Classical Heisenberg spins on the AlB₂-type lattice, with J₁ and J₂

The infinite AlB₂-type lattice consists of the integer points (x, y, z) with z even and x − y divisible by 3 (type A), or z odd and x − y not divisible by 3 (type B), with metric R² = 2x² + 2xy + 2y² + z². Each site has a classical unit vector S in three dimensions, and H = Σ J Sᵢ·Sⱼ, counting each pair once, with couplings labelled by symmetry class.

class | R² | example | pairs per site
1 | 2 | (1,0,1) to (0,1,1), B–B | 1
2 | 3 | (0,0,0) to (1,0,1), A–B | 4

Bound the ground-state energy per site, E₀, for (J₁, J₂) = (5, −2), (3, 1), (8, 3) and (8, 5).

Decimal bounds are rounded outwards (lower ones down, upper ones up). Gaps come from the printed bounds.

The Luttinger–Tisza method relaxes |S| = 1 on every site to ⟨|S|²⟩ = 1 on average. The energy is then a quadratic form in Fourier modes, so E₀ ≥ min λ(k), where λ is the lowest eigenvalue of Λ = ½ Σ J e^(ik·r), summed over the separations r from one sublattice to another. Here k·r = ux + vy + wz, and the sublattices are those of (0,0,0), (0,1,1) and (1,0,1). The nonzero upper entries are
Λ₁₂ = (1/2)J₂(e^(i(u−v+w)) + e^(i(u−v−w)) + e^(i(v+w)) + e^(i(v−w)) + e^(i(−u+w)) + e^(i(−u−w)))
Λ₁₃ = (1/2)J₂(e^(i(u+w)) + e^(i(u−w)) + e^(i(−v+w)) + e^(i(−v−w)) + e^(i(−u+v+w)) + e^(i(−u+v−w)))
Λ₂₃ = (1/2)J₁(e^(i(u−v)) + e^(iv) + e^(−iu))

Symmetric points of the zone, with some exact eigenvalues, are:
k₁ = (0°, 0°, 0°): −3J₁/2, and two more
k₂ = (0°, 0°, 90°): −3J₁/2, 0, 3J₁/2
k₃ = (120°, 0°, 0°): 0 (×3)
k₄ = (120°, 60°, 0°): J₁/2, and two more
k₅ = (120°, 0°, 90°): 0 (×3)
k₆ = (120°, 60°, 90°): −J₁/2, 0, J₁/2

For (5, −2), in terms of each class's mean C = ⟨Sᵢ·Sⱼ⟩, the energy per site is E = 5C₁ − 8C₂ ≥ −13. A squared sum of the spins a, b, c, … of a cluster is never negative, and averaging it over the cluster's symmetry images constrains these means. Brackets give the classes of its pairs. Elaborate squares can do better than simple ones, but are listed only where they match the best bound from λ.
On the triangle a (0,0,0), b (1,0,1), c (0,1,1) [bc in class 1; ab, ac in 2], L₁ = ⟨|b + c − a|²⟩ = 3 + 2C₁ − 4C₂ ≥ 0. So E + 7 = 2L₁ + (1 + C₁) ≥ 0.
In floating point, λ = −15/2, −15/2, 0, −4.3423, 0, −5/2 at the symmetric points. The least found is −15/2, at k₁ and k₂. That is weaker than the bound so far. The eigenvector at (0°, 0°, 60°) would need |S|² = (0, 3/2, 3/2) on the sublattices.
Lyons and Kaplan fix ⟨|S|²⟩ on each type of site, so a shift of Λ’s diagonal that sums to zero costs unit spins nothing. Adding −9/5 on A and 9/10 on B lifts the least λ to −33/5, at k₁ and k₂. A grid of N steps along each reciprocal period misses at most B(2π/N)²/8, where B sums bounds on Λ's second derivatives in those phases. With B = 9, the grid N = 4096 (refined only where needed, in interval arithmetic) has the least λ = −33/5, and so proves E₀ ≥ −6.6001, in 9 s.
Coplanar spins at azimuth k·r + φ on the site at r (one φ for each sublattice), with k = (0°, 0°, 0°), φ = (0°, −66.4°, 66.4°), all at polar angle 90° (as whenever none is given), have C = (−0.679441, 0.400349) and E ≤ −6.5999. So −6.6001 ≤ E₀ ≤ −6.5999. Relative to the size of the upper bound, the gaps were 97% (bonds), 6.1% (squares) and 0.0030% (Lyons–Kaplan, all from the grid and rounding).

For (3, 1), E = 3C₁ + 4C₂ ≥ −7.
On the tetrahedron a (0,0,0), b (1,0,1), c (0,1,1), d (0,0,2) [bc in 1; ab, ac, bd, cd in 2; ad in a further class 3′, with R² = 4], ⟨|a + 3b + 3c + d|²⟩ = 20 + 18C₁ + 24C₂ + 2C₃′, so 10 + 9C₁ + 12C₂ + C₃′ ≥ 0. On the tetrahedron a (0,0,0), b (1,1,0), c (1,0,1), d (0,1,1) [cd in 1; ac, ad, bc, bd in 2; ab in a further class 4″, with R² = 6], ⟨|a + b + 3c + 3d|²⟩ = 20 + 18C₁ + 24C₂ + 2C₄″, so 10 + 9C₁ + 12C₂ + C₄″ ≥ 0. On the tetrahedron a (2,−1,0), b (0,0,0), c (1,1,0), d (0,0,2) [bd in 3′; ab, ac, bc in 4″; ad, cd in a further class 7′, with R² = 10], ⟨|3a + b − 3c − d|²⟩ = 20 − 2C₃′ − 18C₄″, so 10 − C₃′ − 9C₄″ ≥ 0. Adding these three with weights 1, 9 and 1 cancels C₃′ and C₄″ and leaves 110 + 90C₁ + 120C₂ ≥ 0, or L₂ = 11 + 9C₁ + 12C₂ ≥ 0. So E + 11/3 = (1/3)L₂ ≥ 0.
Here λ = −9/2, −9/2, 0, −2.3508, 0, −3/2 at the symmetric points. The least found is −9/2, at k₁ and k₂. That is weaker than the bound so far. The eigenvector at (0°, 0°, 45°) would need |S|² = (0, 3/2, 3/2) on the sublattices.
Adding −5/3 on A and 5/6 on B lifts the least λ to −11/3, at k₁ and k₂.
Coplanar spins with k = (0°, 0°, 0°), φ = (0°, −109.5°, 109.5°) have C = (−0.77715, −0.33381) and E ≤ −3.6666. So −11/3 ≤ E₀ ≤ −3.6666. The gaps were 91% (bonds) and 0.0018% (squares, at the level of rounding).

For (8, 3), E = 8C₁ + 12C₂ ≥ −20.
On the sites of L₁, L₃ = ⟨|a + b + c|²⟩ = 3 + 2C₁ + 4C₂ ≥ 0. So E + 31/3 = (2/3)L₂ + L₃ ≥ 0.
Here λ = −12, −12, 0, −6.6904, 0, −4 at the symmetric points. The least found is −12, at k₁ and k₂. That is weaker than the bound so far. The eigenvector at (0°, 0°, 30°) would need |S|² = (0, 3/2, 3/2) on the sublattices.
Adding −7/2 on A and 7/4 on B lifts the least λ to −41/4, at k₁ and k₂. With B = 83/6, the grid N = 4096 has the least λ = −41/4, and so proves E₀ ≥ −10.2501, in 9 s.
Coplanar spins with k = (0°, 0°, 0°), φ = (0°, 112°, −112°) have C = (−0.7193398, −0.3746066) and E ≤ −10.2499. So −10.2501 ≤ E₀ ≤ −10.2499. The gaps were 95% (bonds), 0.81% (squares) and 0.0020% (Lyons–Kaplan, all from the grid and rounding).

For (8, 5), E = 8C₁ + 20C₂ ≥ −28.
On the sites of L₁, ⟨|2a + b + c|²⟩ = 6 + 2C₁ + 8C₂, so L₄ = 3 + C₁ + 4C₂ ≥ 0. So E + 15 = 3L₃ + 2L₄ ≥ 0.
Here λ = −16.0454, −12, 0, −9.3485, 0, −4 at the symmetric points. The least found is −16.0454, at k₁. That is weaker than the bound so far. The eigenvector at (0°, 0°, 0°) would need |S|² = (1.908, 0.546, 0.546) on the sublattices.
Adding 9/2 on A and −9/4 on B lifts the least λ to −57/4, at k₁ and k₂. With B = 125/6, the grid N = 4096 has the least λ = −57/4, and so proves E₀ ≥ −14.2501, in 10 s.
Coplanar spins with k = (0°, 0°, 0°), φ = (0°, 128.7°, −128.7°) have C = (−0.21814, −0.62524) and E ≤ −14.2499. So −14.2501 ≤ E₀ ≤ −14.2499. The gaps were 96% (bonds), 5.3% (squares) and 0.0014% (Lyons–Kaplan, all from the grid and rounding).